Casimir inequalities for a spin-1 Heisenberg strip with three sites, two squares and one hexagon per cell

Each cell n ∈ ℤ has spins aₙ, bₙ and cₙ of length 1 (ħ = 1), and

H = Σₙ [aₙ·bₙ − aₙ·cₙ + aₙ·aₙ₊₁ + bₙ·cₙ₊₁ − cₙ·aₙ₊₂].

Bound the ground-state energy per cell, e, in exact rationals by adding angular momenta.

Bounds and percentage ranges are rounded outwards (lower ends down, upper ends up). The gap and percentages come from the printed bounds.

Averaged over n, let x = ⟨aₙ·bₙ⟩, y = ⟨aₙ·cₙ⟩, z = ⟨aₙ·aₙ₊₁⟩, u = ⟨bₙ·cₙ₊₁⟩ and v = ⟨cₙ·aₙ₊₂⟩, so that e = x − y + z + u − v. A block here is two groups of spins, with one coupling inside each and one between them. The pairs in a group of total length A add up to [A(A + 1) − Σs(s + 1)]/2, and groups of lengths A ≥ B have a scalar product in [−B(A + 1), AB]. A block's lowest level is a linear inequality on the means, and a linear program combines these.

Single bonds give x ≥ −2, y ≤ 1, z ≥ −2, u ≥ −2 and v ≤ 1, so e ≥ −2 − 1 − 2 − 2 − 1 = −8.

Blocks of three spins:
- b₁·(a₁ + c₂) ≥ −1×(2 + 1), so x + u ≥ −3 (the last optimum had −4).
- a₂·(a₁ + a₃) ≥ −1×(2 + 1), so z ≥ −3/2 (was −2).
Then e = (x + u) − y + z − v ≥ −3 − 1 − 3/2 − 1 = −13/2 = −6.5. An optimal point is x = −1, y = 1, z = −3/2, u = −2, v = 1. Such blocks of four, five or six gain nothing in x, y, z, u and v alone.

Bring in the uncoupled p = ⟨aₙ·cₙ₊₁⟩, which must cancel in the end:
- With a₁ + c₂ of length 0, 1 or 2, 2 b₁·(a₁ + c₂) + a₁·c₂ is at least 0 − 2 = −2, −4 − 1 = −5 or −6 + 1 = −5, so 2x + 2u + p ≥ −5.
- With a₁ + a₂ of length 0, 1 or 2, −c₂·(a₁ + a₂) + a₁·a₂ is at least 0 − 2 = −2, −1 − 1 = −2 or −2 + 1 = −1, so −y + z − p ≥ −2.
Then e = (1/2)(2x + 2u + p) − (1/2)y + (1/2)(−y + z − p) + (1/2)z − v ≥ −5/2 − 1/2 − 1 − 3/4 − 1 = −23/4 = −5.75. An optimal point is x = −1, y = 1, z = −3/2, u = −5/4, v = 1, p = −1/2.

Bring in the uncoupled q = ⟨bₙ·aₙ₊₁⟩, which must cancel in the end:
- With a₁ + b₁ of length 0, 1 or 2, (a₁ + b₁)·(a₂ + c₂) + 3 a₁·b₁ is at least 0 − 6 = −6, −3 − 3 = −6 or −6 + 3 = −3, so 3x + z + u + p + q ≥ −6.
- With a₁ + b₁ of length 0, 1 or 2, 2 (a₁ + b₁)·(a₂ + c₂) + 3 a₁·b₁ is at least 0 − 6 = −6, −6 − 3 = −9 or −12 + 3 = −9, so 3x + 2z + 2u + 2p + 2q ≥ −9.
- With b₁ + c₂ of length 0, 1 or 2, −a₂·(b₁ + c₂) + b₁·c₂ is at least 0 − 2 = −2, −1 − 1 = −2 or −2 + 1 = −1, so −y + u − q ≥ −2.
Then e = (1/6)(3x + z + u + p + q) + (1/6)(3x + 2z + 2u + 2p + 2q) + (1/2)(−y + z − p) + (1/2)(−y + u − q) − v ≥ −1 − 3/2 − 1 − 1 − 1 = −11/2 = −5.5. An optimal point is x = −1, y = 1, z = −3/2, u = −1, v = 1, p = −1/2, q = 0.

All two-group blocks of up to six among nine consecutive spins (ordered a₁, b₁, c₁, a₂, …), with 24 unknowns, give e ≥ −5.3725 from 17 inequalities, a separate certificate that is not printed. The uncoupled p and q were picked with hindsight, by trying subsets of the means in this program's certificate.

From above, take products of blocks in which two groups at full length are coupled to their least total spin. The projection theorem gives the moments, and a bond between blocks has their product. Periods of 1, 2 and 3 cells were searched.
- Single spins, repeated every cell: point a₁, c₁ up and b₁ down. Then x = −1, y = 1, z = 1, u = −1 and v = 1, so e ≤ −3.
- Pairs: nothing lower was found.
- Up to five spins, repeated every cell: couple a₁ + c₂ (spin 2) with b₁ to total spin 1, pointing up, so that, for example, ⟨a₁·b₁⟩ = −3/2, ⟨aᶻ₁⟩ = 3/4 and ⟨bᶻ₁⟩ = −1/2. Then x = −3/2, y = 9/16, z = 9/16, u = −3/2 and v = 9/16, so e ≤ −57/16 = −3.5625.

Numerically, locally translation-invariant density matrices on 7 spins certify e ≥ −4.882 (0.6 s for the best cluster tried), and a matrix-product state of bond dimension 32 certifies e ≤ −4.453 (5 s). The gap between the rational bounds −5.3725 (from all two-group blocks) and −57/16 is 1.81, about 41% of |e| ≈ 4.453. By the numerical bounds, the rational lower bound's own error is 27 to 51% of that gap.

The matrix-product state has x = −0.985, y = 0.438, z = −0.970, u = −1.232, v = 0.828, p = 0.136 and q = 0.145 (uncertified). Its excess over −11/2, which includes its own error, is the sum of each inequality's slack times its multiplier:

inequality | slack | multiplier | product
3x + z + u + p + q ≥ −6 | 1.124 | 1/6 | 0.187
3x + 2z + 2u + 2p + 2q ≥ −9 | 2.203 | 1/6 | 0.367
−y + z − p ≥ −2 | 0.456 | 1/2 | 0.228
−y + u − q ≥ −2 | 0.185 | 1/2 | 0.093
v ≤ 1 | 0.172 | 1 | 0.172

These products, from the rounded means, add up to 1.047.